Lattice gas on the 1/5-depleted square lattice, with V₁, V₁′, V₂′ and W

The infinite 1/5-depleted square lattice consists of the integer points (x, y) with x + 2y not divisible by 5, with metric R² = x² + y². Each site has an occupation n = 0 or 1, and H = Σ V nᵢnⱼ + Σ W nᵢnⱼnₖ, counting each pair once, with couplings labelled by symmetry class. W acts on every image of the right triangle (1,0), (2,0), (1,1) (1 per site).

class | R² | example | pairs per site
1 | 1 | (1,0) to (2,0) | 1
1′ | 1 | (0,1) to (1,1) | 1/2
2′ | 2 | (1,0) to (2,1), ends share 2 class-1 neighbours | 1/2

Bound the least energy per site E₀ at each density θ from 0 to 1, for (V₁, V₁′, V₂′, W) = (6, 2, 3, −1), (12, −9, 5, −2), (6, −1, 2, −2), (12, −11, −3, 2) and (5, 5, 2, −1).

With spatial averages θ = ⟨n⟩, P = ⟨nᵢnⱼ⟩ and T = ⟨nᵢnⱼnₖ⟩, the energy per site is E = V₁P₁ + (1/2)V₁′P₁′ + (1/2)V₂′P₂′ + WT. An inequality that holds in every state of a small cluster can be averaged over all the cluster's symmetry images. That makes it a linear constraint on these moments in any configuration, periodic or not. Below, a, b, c, … are the values on a cluster's sites, in order, and brackets give the classes of their pairs. Coexisting domains of two structures attain the chord between their points (θ, E). Kanamori's method proves a chord to be E₀ by writing E minus the chord as a sum of nonnegative terms.

For (6, 2, 3, −1), E = 6P₁ + P₁′ + (3/2)P₂′ − T. A search of periodic cells suggests these structures, with moments (θ, P₁, P₁′, P₂′, T):
I: the empty lattice; (0, 0, 0, 0, 0); E = 0
II: particles only where 2x − y ≡ 2 mod 5 (4-site cell); (1/4, 0, 0, 0, 0); E = 0
III: particles only where x + y ≡ 0 mod 2 (8-site cell); (1/2, 0, 0, 1/2, 0); E = 3/4
IV: vacancies only where 2x − y ≡ 2 mod 5 (4-site cell); (3/4, 1/2, 1/2, 1/2, 1/4); E = 4
V: the full lattice; (1, 1, 1, 1, 1); E = 15/2

On the right triangle a (1,0), b (2,0), c (1,1) [ac in class 1; abc in T], L₁ = ⟨ac(1−b)⟩ = P₁ − T ≥ 0.
Chord I–II is exact, as E = L₁ + 5P₁ + P₁′ + (3/2)P₂′ ≥ 0.
On the square a (1,0), b (2,0), c (1,1), d (2,1) [ab, ac, bd, cd in class 1; ad, bc in 2′], the integer N = a+b+c+d has ⟨N⟩ = 4θ and ⟨N²⟩ = 4θ + 8P₁ + 4P₂′, so (N−1)(N−2) ≥ 0 gives L₂ = 1 − 4θ + 4P₁ + 2P₂′ ≥ 0.
Chord II–III is exact, as E − (3θ − 3/4) = L₁ + (3/4)L₂ + 2P₁ + P₁′ ≥ 0.
On (0,1), (1,1) [in class 1′], L₃ = ⟨(1−a)(1−b)⟩ = 1 − 2θ + P₁′ ≥ 0.
On (1,0), (2,0) [in class 1], L₄ = ⟨(1−a)(1−b)⟩ = 1 − 2θ + P₁ ≥ 0.
On (1,0), (2,0), (1,1) [ab, ac in 1; bc in 2′; abc in T], L₅ = ⟨(1−a)(1−b)(1−c)⟩ = 1 − 3θ + 2P₁ + P₂′ − T ≥ 0.
On the sites of L₂, N = a+b+c+d has ⟨N⟩ = 4θ and ⟨N²⟩ = 4θ + 8P₁ + 4P₂′, so (N−2)(N−3) ≥ 0 gives L₆ = 3 − 8θ + 4P₁ + 2P₂′ ≥ 0.
Chord III–IV is exact, as E − (13θ − 23/4) = L₃ + 3L₄ + L₅ + (1/4)L₆ ≥ 0.
On (1,0), (2,1) [in class 2′], L₇ = ⟨(1−a)(1−b)⟩ = 1 − 2θ + P₂′ ≥ 0.
Chord IV–V is exact, as E − (14θ − 13/2) = L₃ + 4L₄ + L₅ + (1/2)L₇ ≥ 0.

So at chemical potential μ the ground state has θ = 1/4 for 0 < μ < 3, θ = 1/2 for 3 < μ < 13 and θ = 3/4 for 13 < μ < 14. A linear program at fixed θ also bounds E₀, starting from the range that the one-site moment leaves each term alone (Fréchet's inequalities). The table gives its bound at the θ of II, III and IV as larger clusters are admitted, and the worst gap there, relative to the 5/4 by which III beats a random arrangement with the same θ, which has E = 2.

θ | 1/4 | 1/2 | 3/4 | gap
each term alone (Fréchet) | −1/4 | −1/2 | 7/2 | 100%
plus L on ≤ 3 sites | 0 | 3/4 | 4 | 0
plus L on ≤ 4 sites | 0 | 3/4 | 4 | 0

For (12, −9, 5, −2), E = 12P₁ − (9/2)P₁′ + (5/2)P₂′ − 2T. The candidates are:
I: θ = 0, E = 0
VI: particles only where 3x + y ≡ 2, 3 mod 10 (8-site cell); (1/4, 0, 1/4, 0, 0); E = −9/8
VII: particles only where 2x − y ≡ 1, 4 mod 5 (4-site cell); (1/2, 0, 1/2, 1/2, 0); E = −1
VIII: vacancies only where 3x + y ≡ 2, 3 mod 10 (8-site cell); (3/4, 1/2, 3/4, 1/2, 1/4); E = 27/8
V: θ = 1, E = 8

On the sites of L₃, L₈ = ⟨b(1−a)⟩ = θ − P₁′ ≥ 0.
Chord I–VI is exact, as E + (9/2)θ = 2L₁ + (9/2)L₈ + 10P₁ + (5/2)P₂′ ≥ 0.
Chord VI–VII is exact, as E − ((1/2)θ − 5/4) = 2L₁ + (5/4)L₂ + (9/2)L₈ + 5P₁ ≥ 0.
Chord VII–VIII is exact, as E − ((35/2)θ − 39/4) = 7L₄ + 2L₅ + (1/4)L₆ + (9/2)L₈ ≥ 0.
Chord VIII–V is exact, as E − ((37/2)θ − 21/2) = 8L₄ + 2L₅ + (1/2)L₇ + (9/2)L₈ ≥ 0.
So θ = 1/4 for −9/2 < μ < 1/2, θ = 1/2 for 1/2 < μ < 35/2 and θ = 3/4 for 35/2 < μ < 37/2.

For (6, −1, 2, −2), E = 6P₁ − (1/2)P₁′ + P₂′ − 2T. The candidates are:
I: θ = 0, E = 0
VI: θ = 1/4, E = −1/8
VII: θ = 1/2, E = 1/4
V: θ = 1, E = 9/2

Chord I–VI is exact, as E + (1/2)θ = 2L₁ + (1/2)L₈ + 4P₁ + P₂′ ≥ 0.
Chord VI–VII is exact, as E − ((3/2)θ − 1/2) = 2L₁ + (1/2)L₂ + (1/2)L₈ + 2P₁ ≥ 0.
Chord VII–V is exact, as E − ((17/2)θ − 4) = L₁ + 3L₄ + L₅ + (1/2)L₈ ≥ 0.
So θ = 1/4 for −1/2 < μ < 3/2 and θ = 1/2 for 3/2 < μ < 17/2.

For (12, −11, −3, 2), E = 12P₁ − (11/2)P₁′ − (3/2)P₂′ + 2T. The candidates are:
I: θ = 0, E = 0
VII: θ = 1/2, E = −7/2
VIII: θ = 3/4, E = 13/8
V: θ = 1, E = 7

On (1,0), (2,0), (1,1) [ac in 1; bc in 2′; abc in T], L₉ = ⟨c(1−a)(1−b)⟩ = θ − P₁ − P₂′ + T ≥ 0.
Chord I–VII is exact, as E + 7θ = (11/2)L₈ + (3/2)L₉ + (27/2)P₁ + (1/2)T ≥ 0.
Chord VII–VIII is exact, as E − ((41/2)θ − 55/4) = 13L₄ + (1/4)L₆ + (11/2)L₈ + 2L₉ ≥ 0.
Chord VIII–V is exact, as E − ((43/2)θ − 29/2) = 14L₄ + (1/2)L₇ + (11/2)L₈ + 2L₉ ≥ 0.
So θ = 1/2 for −7 < μ < 41/2 and θ = 3/4 for 41/2 < μ < 43/2.

For (5, 5, 2, −1), E = 5P₁ + (5/2)P₁′ + P₂′ − T. The candidates are:
I: θ = 0, E = 0
II: θ = 1/4, E = 0
III: θ = 1/2, E = 1/2
V: θ = 1, E = 15/2

Chord I–II is exact, as E = L₁ + 4P₁ + (5/2)P₁′ + P₂′ ≥ 0.
Chord II–III is exact, as E − (2θ − 1/2) = L₁ + (1/2)L₂ + 2P₁ + (5/2)P₁′ ≥ 0.
Chord III–V is exact, as E − (14θ − 13/2) = (5/2)L₃ + 3L₄ + L₅ ≥ 0.
So θ = 1/4 for 0 < μ < 2 and θ = 1/2 for 2 < μ < 14.

The searches whose results were kept took 0.3 s.